Matching powers in a factorization for a cosine potential between two walls

(a) A particle on 0 < θ < π, with ψ = 0 at both ends, has H = −d²/dθ² + V with V = −31/32 − (11/8) cos θ − cos 2θ − (1/8) cos 3θ − (1/32) cos 4θ (ħ²/2m = 1). E₀ is its lowest energy. Choose the factorization so as to cancel as much of V as possible. Does it give E₀ exactly?
(b) As in (a), with V = −91/32 − (11/2) cos θ − (23/8) cos 2θ − (1/2) cos 3θ − (1/32) cos 4θ.

Bounds are rounded outwards (lower ones down, upper ones up). Gaps and percentages come from the rounded numbers as printed.

(a) Writing ψ = f(θ) sin θ turns H into −∇² + V on f, where ∇²f = f″ + 2f′ cot θ, with weight sin²θ, and V gains the constant 1. With c = cos θ ∈ [−1, 1] and the constant 1 included, V = −c⁴/4 − c³/2 − 7c²/4 − c + 1.

For real W(θ), integrating ‖f′ + Wf‖² by parts gives H = A†A + U, with A = d/dθ + W and U = V + div W − W², where div W = W′ + 2W cot θ. As A†A ≥ 0, E₀ ≥ inf U, and a number lies under U if the difference can be written with no negative term. Take W = (ac + b) sin θ, and cancel the coefficients in U of
  c⁴: a² − 1/4 = 0, take a = 1/2
  c³: 2ab − 1/2 = b − 1/2 = 0, so b = 1/2

With W = (c/2 + 1/2) sin θ,
  div W = 2c² + 3c/2 − 1/2 and W² = −c⁴/4 − c³/2 + c/2 + 1/4
  U = c²/4 + 1/4
  U − 1/4 = c²/4 ≥ 0
so E₀ ≥ 1/4 = 0.25, though not with equality, as U isn't constant.

It pays to cancel less. For W = (7c/16 + 1/2) sin θ,
  div W = 7c²/4 + 3c/2 − 7/16 and W² = −49c⁴/256 − 7c³/16 − 15c²/256 + 7c/16 + 1/4
  U = −15c⁴/256 − c³/16 + 15c²/256 + c/16 + 5/16
  U − 149/500 = (c + 2/5)²[(1 − c)(15c/256 + 19/256) + 1/160] + (c/1600 + 13/8000) ≥ 0
so E₀ ≥ 149/500 = 0.298.

Upper bound. The mean energy of any trial state is at least E₀. Take f = 1 + c/2, so that f′ = −(1/2) sin θ. Averaging over the normalized measure, ⟨cⁿ⁺²⟩/⟨cⁿ⟩ = (n + 1)/(n + 4) and odd moments vanish, so ⟨c²⟩ = 1/4, ⟨c⁴⟩ = 1/8 and ⟨c⁶⟩ = 5/64. Then
  norm = ⟨c²/4 + c + 1⟩ = 1/16 + 1 = 17/16
  kinetic = ⟨−c²/4 + 1/4⟩ = −1/16 + 1/4 = 3/16
  potential = ⟨−c⁶/16 − 3c⁵/8 − 19c⁴/16 − 5c³/2 − 5c²/2 + 1⟩ = −5/1024 − 19/128 − 5/8 + 1 = 227/1024
and E₀ ≤ (3/16 + 227/1024)/(17/16) = 419/1088 < 0.386.

A more flexible state does better. Take f = 1 + 3c/5 + 2c²/5, so that f′ = (−4c/5 − 3/5) sin θ. With ⟨c⁸⟩ = 7/128 as well,
  norm = ⟨4c⁴/25 + 12c³/25 + 29c²/25 + 6c/5 + 1⟩ = 1/50 + 29/100 + 1 = 131/100
  kinetic = ⟨−16c⁴/25 − 24c³/25 + 7c²/25 + 24c/25 + 9/25⟩ = −2/25 + 7/100 + 9/25 = 7/20
  potential = ⟨−c⁸/25 − c⁷/5 − 81c⁶/100 − 47c⁵/25 − 16c⁴/5 − 82c³/25 − 179c²/100 + c/5 + 1⟩ = −7/3200 − 81/1280 − 2/5 − 179/400 + 1 = 557/6400
and E₀ ≤ (7/20 + 557/6400)/(131/100) = 2797/8384 < 0.334.

So 0.298 ≤ E₀ ≤ 0.334, a gap of 0.94% of the zero-point energy (3.83). Numerically (uncertified) E₀ ≈ 0.3282. On the same scale the lower bounds 0.250 and 0.298 miss it by 2.0% and 0.79%, and the upper bounds 0.386 and 0.334 by 1.5% and 0.15%.

(b) With c = cos θ ∈ [−1, 1] and the constant 1 included, V = −c⁴/4 − 2c³ − 11c²/2 − 4c + 1.

Take W = (ac + b) sin θ, and cancel the coefficients in U of
  c⁴: a² − 1/4 = 0, take a = 1/2
  c³: 2ab − 2 = b − 2 = 0, so b = 2

With W = (c/2 + 2) sin θ,
  div W = 2c² + 6c − 1/2 and W² = −c⁴/4 − 2c³ − 15c²/4 + 2c + 4
  U = c²/4 − 7/2
  U + 7/2 = c²/4 ≥ 0
so E₀ ≥ −7/2 = −3.5, though not with equality, as U isn't constant.

It pays to cancel less. For W = (c/2 + 59/30) sin θ,
  div W = 2c² + 59c/10 − 1/2 and W² = −c⁴/4 − 59c³/30 − 814c²/225 + 59c/30 + 3481/900
  U = −c³/30 + 53c²/450 − c/15 − 3031/900
  U + 169/50 = −c³/30 + 53c²/450 − c/15 + 11/900 = (c − 1/3)²(43/450 − c/30) + (c/1350 + 13/8100) ≥ 0
so E₀ ≥ −169/50 = −3.38.

Upper bound. Take f = 1 + 2c, so that f′ = −2 sin θ. Averaging over the normalized measure, ⟨cⁿ⁺²⟩/⟨cⁿ⟩ = (n + 1)/(n + 4) and odd moments vanish, so ⟨c²⟩ = 1/4, ⟨c⁴⟩ = 1/8 and ⟨c⁶⟩ = 5/64. Then
  norm = ⟨4c² + 4c + 1⟩ = 1 + 1 = 2
  kinetic = ⟨−4c² + 4⟩ = −1 + 4 = 3
  potential = ⟨−c⁶ − 9c⁵ − 121c⁴/4 − 40c³ − 35c²/2 + 1⟩ = −5/64 − 121/32 − 35/8 + 1 = −463/64
and E₀ ≤ (3 − 463/64)/2 = −271/128 < −2.11.

A more flexible state does better. Take f = 1 + 4c + 4c², so that f′ = (−8c − 4) sin θ. With ⟨c⁸⟩ = 7/128 as well,
  norm = ⟨16c⁴ + 32c³ + 24c² + 8c + 1⟩ = 2 + 6 + 1 = 9
  kinetic = ⟨−64c⁴ − 64c³ + 48c² + 64c + 16⟩ = −8 + 12 + 16 = 20
  potential = ⟨−4c⁸ − 40c⁷ − 158c⁶ − 290c⁵ − 1041c⁴/4 − 110c³ − 27c²/2 + 4c + 1⟩ = −7/32 − 395/32 − 1041/32 − 27/8 + 1 = −1519/32
and E₀ ≤ (20 − 1519/32)/9 = −293/96 < −3.05.

So −3.38 ≤ E₀ ≤ −3.05, a gap of 3.9% of the zero-point energy (8.39). Numerically (uncertified) E₀ ≈ −3.364. On the same scale the lower bounds −3.50 and −3.38 miss it by 1.6% and 0.19%, and the upper bounds −2.11 and −3.05 by 15% and 3.7%.